Temple and Schur bounds for Cr₅ as a 5-site fragment of the square lattice

All 5 sites are Cr³⁺ (s = 3/2). H = Σ J Sᵢ·Sⱼ over 5 bonds (model values, cm⁻¹):
J = 4 on 1–2, 1–4, 2–3, 2–5, 4–5
Bound E(S), the lowest energy of total spin S, and find the ground state's spin.

Bounds are rounded outwards (lower ones down, upper ones up), and the squared elements w and the terms of Schur's sum are rounded up. Errors and differences come from the printed numbers.

With S(…) summing spins, H is H₀ = 4 S(1,5)·S₄ + 4 S(1,3,4,5)·S₂ plus V = −4 S₂·S₄. If S(1,5), S(1,4,5) and S(1,3,4,5) have spins a, b and c, H₀ has Kambe's levels ε = −2 a(a+1) + 2 b(b+1) − 2 c(c+1) + 2 S(S+1) − 15. Also −4 S₂·S₄ ≥ −4×(3/2)×(3/2) = −9.

By Weyl, a sector's nth level is at least its nth ε − 9; ρ is this bound for n = 2. Its first Kambe state has ⟨H⟩ = η ≥ E, where each bond of V adds J × projection factors × the dot product of the groups it joins. V's squared elements w to other states follow from 6j symbols, and only nonzero ones are listed. Temple gives E ≥ η − Σw/(ρ − η) if η < ρ. The Schur complement gives E ≥ L if L < ρ and Σ w/(ε − 9 − L) ≤ η − L.

S = 3/2, 34 multiplets: (a, b, c) = (3, 3/2, 3) at ε = −48, (3, 5/2, 3) at −38, (3, 3/2, 2) at −36, (2, 3/2, 3) at −36, …
  η = −48 − 4×(−3/10)×(−6) = −55.2, and ρ = −47.
  To (3, 5/2, 3) at −38: w = 4²×24/25 = 15.36
  To (3, 3/2, 2) at −36: w = 4²×567/2000 = 4.536
  To (3, 5/2, 2) at −26: w = 4²×3/125 = 0.384
  Temple: E ≥ −55.2 − 20.28/8.2 ≥ −57.674, worse than Weyl's −57.
  Schur: L = −57.112 works, as 15.36/10.112 + 4.536/12.112 + 0.384/22.112 ≤ 1.519 + 0.3746 + 0.0174 = 1.911 ≤ 1.912. Weyl's −57 is better.

S = 1/2, 20 multiplets: (a, b, c) = (3, 3/2, 2) at ε = −42, (2, 1/2, 2) at −36, (3, 3/2, 1) at −34, (3, 5/2, 2) at −32, …
  η = −42 − 4×(−3/10)×(−9/2) = −47.4, and ρ = −45.
  To (3, 3/2, 1) at −34: w = 4²×27/100 = 4.32
  To (3, 5/2, 2) at −32: w = 4²×189/100 = 30.24
  To (3, 5/2, 1) at −24: w = 4²×3/100 = 0.48
  Temple: E ≥ −47.4 − 35.04/2.4 ≥ −62.000, worse than Weyl's −51.
  Schur: L = −50.994 works, as 4.32/7.994 + 30.24/9.994 + 0.48/17.994 ≤ 0.5405 + 3.0259 + 0.0267 = 3.5931 ≤ 3.594.

S = 5/2, 36 multiplets: (a, b, c) = (3, 5/2, 4) at ε = −44, (3, 3/2, 3) at −38, (2, 5/2, 4) at −32, (3, 7/2, 4) at −30, …
  η = −44 − 4×(1/56)×(−15/2) = −1217/28, between −43.4643 and −43.4642, and ρ = −47.
  To (3, 3/2, 3) at −38: w = 4²×27/14 < 30.86
  To (3, 7/2, 4) at −30: w = 4²×6075/12544 < 7.749
  To (3, 5/2, 3) at −28: w = 4²×81/87808 < 0.01476
  To (3, 7/2, 3) at −14: w = 4²×675/87808 < 0.123
  Temple fails, as η ≥ ρ.
  Schur: L = −51.292 works, as 30.86/4.292 + 7.749/12.292 + 0.01476/14.292 + 0.123/28.292 ≤ 7.1902 + 0.6305 + 0.0011 + 0.0044 = 7.8262 ≤ 7.8277.

Diagonalization certifies −56.14669 ≤ E(3/2) ≤ −56.14668. Errors from that upper end, relative to η − E ≈ −55.2 + 56.14668 = 0.94668, with Schur and Ritz keeping the lowest Kambe states exactly:
  Weyl: ≥ −57 (90%)
  Temple: ≥ −57.674 (161%)
  1 state: ≥ −57.112 (102%), ≤ −55.2 (100%)
  2 states: ≥ −56.193 (4.9%), ≤ −56.029 (12%)
  4 to 5 states: ≥ −56.175 (3.0%), ≤ −56.112 (3.7%)
  9 states: ≥ −56.1531 (0.68%), ≤ −56.1375 (0.97%)
  17 states: ≥ −56.14682 (0.015%), ≤ −56.14641 (0.029%)
Second-order perturbation theory, −55.2 − 15.36/10 − 4.536/12 − 0.384/22 ≈ −57.131, is too low by 104% of η − E.

For other spins Weyl gives E(7/2) ≥ −45 from (3, 7/2, 5), E(9/2) ≥ −33 from (3, 9/2, 6), E(11/2) ≥ −11 from (3, 9/2, 6), and no less for the rest. So S = 3/2 is lowest, by between −51.292 + 56.14668 = 4.85468 and −47.4 + 56.14669 = 8.74669 cm⁻¹.